Three protons and four neutrons in the 0d5/2 shell with a quadrupole force: bounds on the lowest I = 7/2, T = 1/2 level

Three protons and four neutrons occupy one j = 5/2 orbit, a finite basis of 12 states. In MeV,
H = −n₀ − 0.66 n₁ − 0.1 n₂ + 0.41 n₃ + 0.5 n₄ − 0.36 n₅,
where n_J counts the pairs of angular momentum J = 0, …, 5 (isospin 1 for even J, 0 for odd). The pair energies are those of a pure quadrupole–quadrupole attraction, rounded. Bound E, the lowest of the four levels with total spin I = 7/2 and isospin T = 1/2.

Bounds are rounded outwards (lower ones down, upper ones up), and the certificate's collected terms down. Gaps and percentages come from the printed numbers.

⟨H⟩ depends only on the mean n_J ≥ 0, so minimizing it under any conditions that every state obeys bounds E from below. There are 7·6/2 = 21 pairs, so E ≥ 21·(−1) = −21. Written as a sum over pairs, T² fixes Y = n₀ + n₂ + n₄ at T(T + 1)/2 + 3·7·5/8 = 27/2. Likewise I² fixes X = 2 n₁ + 6 n₂ + 12 n₃ + 20 n₄ + 30 n₅ at I(I + 1) + 7·5·j(j + 1) = 63/4 + 1225/4 = 322. These sum rules give −8.93, at n₀ = 173/20, n₄ = 97/20 and n₅ = 15/2.

The square of the rank-k multipole operator (k = 2, …, 5) can't be negative. Recoupled into pairs, it is G_k = 7 + 2 Σ R_k(J) n_J ≥ 0, with R_k(J) = −6(−1)^J{5/2 5/2 J; 5/2 5/2 k} (a 6j symbol). The isovector one (k ≥ 1) is G′_k = 21 + 2 (Σ_(J even) − 3 Σ_(J odd)) R_k(J) n_J ≥ 0. The five holes form pairs too. In a channel of w = 2J + 1 (singlet) or 3(2J + 1) (triplet) states, reordering the operators counts h_J = n_J + w(1 − 2·7/12) ≥ 0 of them, so n₀ ≥ 1/2, n₁ ≥ 1/2, n₂ ≥ 5/2, n₃ ≥ 7/6, n₄ ≥ 9/2 and n₅ ≥ 11/6. The SO(5) quasi-spin Casimir gives n₀ = [(7 − v)(11 − v)/4 + t(t + 1) − 3/4]/6 at seniority v and reduced isospin t. State counting allows (v, t) = (3, 1/2) and (5, 1/2), with n₀ = 4/3 and 1/2, so n₀ ≤ 4/3.

Of these 16 inequalities the minimum violates eight. Each step imposes the violated one that raises the bound most. Only the closest runners-up are named, and bounds come from the unrounded minima.
1. Imposing n₀ ≤ 4/3 gives E ≥ −4.23, at n₀ = 4/3, n₂ = 439/42, n₄ = 12/7 and n₅ = 15/2. In its place, G₅ (which was −10) would give −4.38, G′₁ (which was −27) would give −5.13 and n₃ ≥ 7/6 would give −6.46.
2. G′₁ = 21 − (70 n₀ − 186 n₁ + 46 n₂ − 66 n₃ − 10 n₄ + 150 n₅)/35 is −27.1 there. Imposing G′₁ ≥ 0 gives E ≥ −2.32, at n₀ = 4/3, n₁ ≈ 2.114, n₂ ≈ 6.225, n₄ ≈ 5.942 and n₅ ≈ 5.386. In its place, n₃ ≥ 7/6 would give −2.43, n₄ ≥ 9/2 would give −2.97 and G₅ (which was −3.2) would give −3.19.
3. Imposing n₃ ≥ 7/6 gives E ≥ −1.20, at n₀ = 4/3, n₁ ≈ 1.364, n₂ ≈ 6.225, n₃ = 7/6, n₄ ≈ 5.942 and n₅ ≈ 4.969. In its place, G′₂ (which was −0.91) would give −2.17.
Now all 16 hold. For a certificate, subtract the conditions with rounded multipliers, collect terms, and give all 21 pairs the lowest coefficient:
H ≥ H − 0.6429 (4/3 − n₀) − 0.07031 G′₁ − 0.9629 h₃ − 0.8868 (Y − 27/2) − 0.03482 (X − 322)
≥ 21.9735 − 1.1033 n₀ − 1.1033 n₁ − 1.1034 n₂ − 1.1034 n₃ − 1.1033 n₄ − 1.1033 n₅
≥ 21.9735 − 21·1.1034 ≥ −1.20.
Leaving out one group at a time, the linear program falls to −2.17 without the hole pairs, to −2.16 without seniority and to −1.81 without the G′_k, and can spare the even-rank G_k or the odd-rank G_k.

Trial states in this sector bound E from above. The best I = 7/2, T = 1/2 vector in 21 determinants (20 ms), with n_J ≈ 1.09, 1.13, 5.81, 2.11, 6.59, 4.26, gives E ≤ 0.21. (A state of greatest G₂ does as well, to two decimals.) The best vector's excess of 1.41 MeV over −1.20 comes from the certificate's terms (multiplier times value in the unrounded state), led by 0.9629·0.945 for h₃ (65%), 0.07031·4.82 for G′₁ (24%) and 0.6429·0.239 for (4/3 − n₀) (11%).

For O of the form a†a†a† (T1) or a†a†a (T2), the three-body terms of O†O + OO† ≥ 0 cancel, which leaves 25 matrix conditions on the n_J, of size ≤ 6. Step 3 violates six, above all T2 at rank 3/2 and isospin 3/2. That one implies 8 n₀ + 95 n₁ + 3 n₂ + 115 n₃ + 45 n₄ − 136 n₅ ≥ 0, where step 3 has −115, and this cut alone gives −0.87. With all 25, a minimum (uncertified) has n_J ≈ 1.33, 1.64, 5.42, 1.36, 6.75, 4.50.
conditions | E ≥ | gap | time
sum rules | −8.93 | 658% | <1 ms
linear program | −1.20 | 101% | 1 ms
+ T1 | −1.12 | 96% | 10 ms
+ T2 | −0.65 | 62% | 30 ms
Gaps to the upper bound are shares of the 1.39 MeV of binding below 1.60, the mean energy of all T = 1/2 states. So −0.65 ≤ E ≤ 0.21 MeV, with the lower bound from the T2 row, whose own certificate isn't printed.

Nearby spins have these numbers of levels, two lower bounds and upper bound.
I | levels | linear program | + T1, T2 | E ≤
1/2 | 2 | −1.72 | −1.19 | 0.30
3/2 | 3 | −1.94 | −1.51 | −1.08
5/2 | 4 | −2.19 | −1.67 | −1.11
7/2 | 4 | −1.20 | −0.65 | 0.21
9/2 | 4 | −1.21 | −0.69 | −0.13
11/2 | 3 | −0.50 | 0.08 | 0.87
13/2 | 2 | −0.05 | 0.62 | 0.98
15/2 | 1 | 1.01 | 1.81 | 2.59
The lowest T = 1/2 level lies at or below −1.11. Run on all 9 possible spins, listed or not, the linear program leaves I ≤ 9/2 for it, the least bound among the rest being −0.50 at I = 11/2. Adding T1 and T2 leaves I = 1/2, 3/2 or 5/2, the least bound among the rest being −0.69 at I = 9/2.